Order of two Bloch levels at A in a hexagonal lattice with space group P6̄m2

A particle in the infinite continuum has H = −∇² + V, with

V = 0.1 C₁ − 0.05 C₂
C₁ = cos z
C₂ = [sin x − sin y − sin(x − y)] cos z

The coordinates are the phases bᵢ·r of the cell's reciprocal basis, so ∇² = ∂x² + ∂x∂y + ∂y² + 0.25∂z², with energies in units of ħ²b₁²/2m. Reciprocal vectors G = (h, j, l) have integer entries, and |G|² = h² + hj + j² + 0.25l².

At Bloch vector k = (0, 0, 1/2), sector A is even under (x, y, z) → (−x + y, y, z) and (x, x − y, −z). Sector B is even under (−x + y, y, z), and odd under (−y, −x, −z). Bound their lowest levels, E_A and E_B, and Δ = E_B − E_A.

Bounds and percentage ranges are rounded outwards (lower limits down, upper ones up). Percentages, and bounds on Δ for this V, come from the printed numbers.

Term by term V ≥ −(0.1×1 + 0.05×3) = −0.25, and subdividing the cell proves V ≥ v = −0.23.

Sector A has symmetrized waves of kinetic energy 0.0625, 0.5625, 1.0625, …, of which six are needed.

function | kinetic energy t | mean square
f₁ = cos(z/2) | 0.0625 | 1/2
f₂ = cos(3z/2) | 0.5625 | 1/2
f₃ = [sin x − sin y − sin(x − y)] cos(z/2) | 1.0625 | 3/4
f₄ = [sin x − sin y − sin(x − y)] cos(3z/2) | 1.5625 | 3/4
f₅ = cos(5z/2) | 1.5625 | 1/2
f₆ = [sin x − sin y − sin(x − y)] cos(5z/2) | 2.5625 | 3/4

C₁f₁ = (1/2) f₁ + (1/2) f₂
C₂f₁ = (1/2) f₃ + (1/2) f₄
Vf₁ = 0.05 f₁ + 0.05 f₂ − 0.025 f₃ − 0.025 f₄
C₁f₂ = (1/2) f₁ + (1/2) f₅
C₂f₂ = (1/2) f₃ + (1/2) f₆
Vf₂ = 0.05 f₁ − 0.025 f₃ + 0.05 f₅ − 0.025 f₆

So f₁ has energy θ = 0.0625 + 0.05 = 0.1125, and squared couplings (after normalization) w₂ = 0.05² = 0.0025, w₃ = 0.025²×(3/2) = 0.0009375 and w₄ = 0.025²×(3/2) = 0.0009375. Orthogonal to f₁ and f₂, H ≥ t + v ≥ 1.0625 − 0.23 = 0.8325. So E = 0.1052 is a lower bound if the Schur complement of H − E on f₁ and f₂ is nonnegative. Each other function lowers that by at most the product of its couplings over t + v − E, which leaves 1/2 × [[a, b], [b, c]], with
a = 0.0073 − 0.0009375/0.7273 − 0.0009375/1.2273 ≥ 0.00524
c = 0.4573 − 0.0009375/0.7273 − 0.0025/1.2273 − 0.0009375/2.2273 ≥ 0.45355
|b| = |0.05 − 0.0009375/0.7273| ≤ 0.04872
As a > 0 and ac ≥ b², E_A ≥ 0.1052. From above, f₁ + u f₂ has energy (0.1125 + 0.1 u + 0.5625 u²)/(1 + u²), and u = −0.11 gives E_A ≤ 0.1071.

Sector B starts at t = 0.0625, 0.5625, 1.0625, …, of which six are needed.

function | t | mean square
g₁ = sin(z/2) | 0.0625 | 1/2
g₂ = sin(3z/2) | 0.5625 | 1/2
g₃ = [sin x − sin y − sin(x − y)] sin(z/2) | 1.0625 | 3/4
g₄ = [sin x − sin y − sin(x − y)] sin(3z/2) | 1.5625 | 3/4
g₅ = sin(5z/2) | 1.5625 | 1/2
g₆ = [sin x − sin y − sin(x − y)] sin(5z/2) | 2.5625 | 3/4

C₁g₁ = −(1/2) g₁ + (1/2) g₂
C₂g₁ = −(1/2) g₃ + (1/2) g₄
Vg₁ = −0.05 g₁ + 0.05 g₂ + 0.025 g₃ − 0.025 g₄
C₁g₂ = (1/2) g₁ + (1/2) g₅
C₂g₂ = (1/2) g₃ + (1/2) g₆
Vg₂ = 0.05 g₁ − 0.025 g₃ + 0.05 g₅ − 0.025 g₆

Here θ = 0.0625 − 0.05 = 0.0125, and w₂ = 0.05² = 0.0025, w₃ = 0.025²×(3/2) = 0.0009375 and w₄ = 0.025²×(3/2) = 0.0009375. Keeping g₁ and g₂, with E = 0.0059 below 1.0625 − 0.23:
a = 0.0066 − 0.0009375/0.8266 − 0.0009375/1.3266 ≥ 0.00475
c = 0.5566 − 0.0009375/0.8266 − 0.0025/1.3266 − 0.0009375/2.3266 ≥ 0.55317
|b| = |0.05 + 0.0009375/0.8266| ≤ 0.05114
As a > 0 and ac ≥ b², E_B ≥ 0.0059. From above, g₁ + u g₂ has energy (0.0125 + 0.1 u + 0.5625 u²)/(1 + u²), and u = −0.09 gives E_B ≤ 0.0080.

So far −0.1012 ≤ Δ ≤ −0.0972, which already puts B lower. Now let P project on a sector's n functions of least kinetic energy, listed above or not. Ritz's upper bound ignores the rest. Schur's lower bound keeps the couplings to them, but lowers V to −0.23 among them. Aronszajn's lowers W = V + 0.23 ≥ 0 to WP(PWP)⁻¹PW, and also bounds the second level, which Temple's inequality needs.

sector | n | Ritz (upper) | Schur | Aronszajn | Temple | (upper − best lower)/splitting | time
A | 1 | 0.113 | 0.099 | 0.100 | 0.094 | 13% | 5 ms
A | 4 | 0.10628 | 0.10555 | 0.10556 | 0.10433 | 0.72% | 5 ms
A | 9 | 0.10566477 | 0.10566393 | 0.10566393 | 0.10565916 | 0.00084% | 5 ms
B | 1 | 0.0125 | 0.0030 | 0.0035 | −0.0004 | 9.0% | 5 ms
B | 4 | 0.00690 | 0.00608 | 0.00610 | 0.00497 | 0.80% | 5 ms
B | 9 | 0.0062009 | 0.0061997 | 0.0061997 | 0.0061941 | 0.0012% | 6 ms

Hence −0.09946507 ≤ Δ ≤ −0.09946303, and B is lower. Among all the levels at this k (uncertified), E_A is band 2 and E_B is band 1.

First-order perturbation theory gives Δ = −0.1. Second order gives 0.1125 − 0.0025/0.5 − 0.0009375/1 − 0.0009375/1.5 ≈ 0.105938 for A, which is provably too high, by 0.27% to 0.28% of |Δ|. For B it gives 0.0125 − 0.0025/0.5 − 0.0009375/1 − 0.0009375/1.5 ≈ 0.005938, which is provably too low, by about 0.26% of |Δ|.

With λV in place of V, second order predicts Δ ≈ −0.1 λ.

λ | predicted | certified Δ
−1 | 0.100 | [0.0994, 0.0995]
0.25 | −0.0250 | [−0.0250, −0.0249]
0.5 | −0.0500 | [−0.0500, −0.0499]
1 | −0.100 | [−0.0995, −0.0994]
2 | −0.200 | [−0.196, −0.195]
4 | −0.400 | [−0.372, −0.371]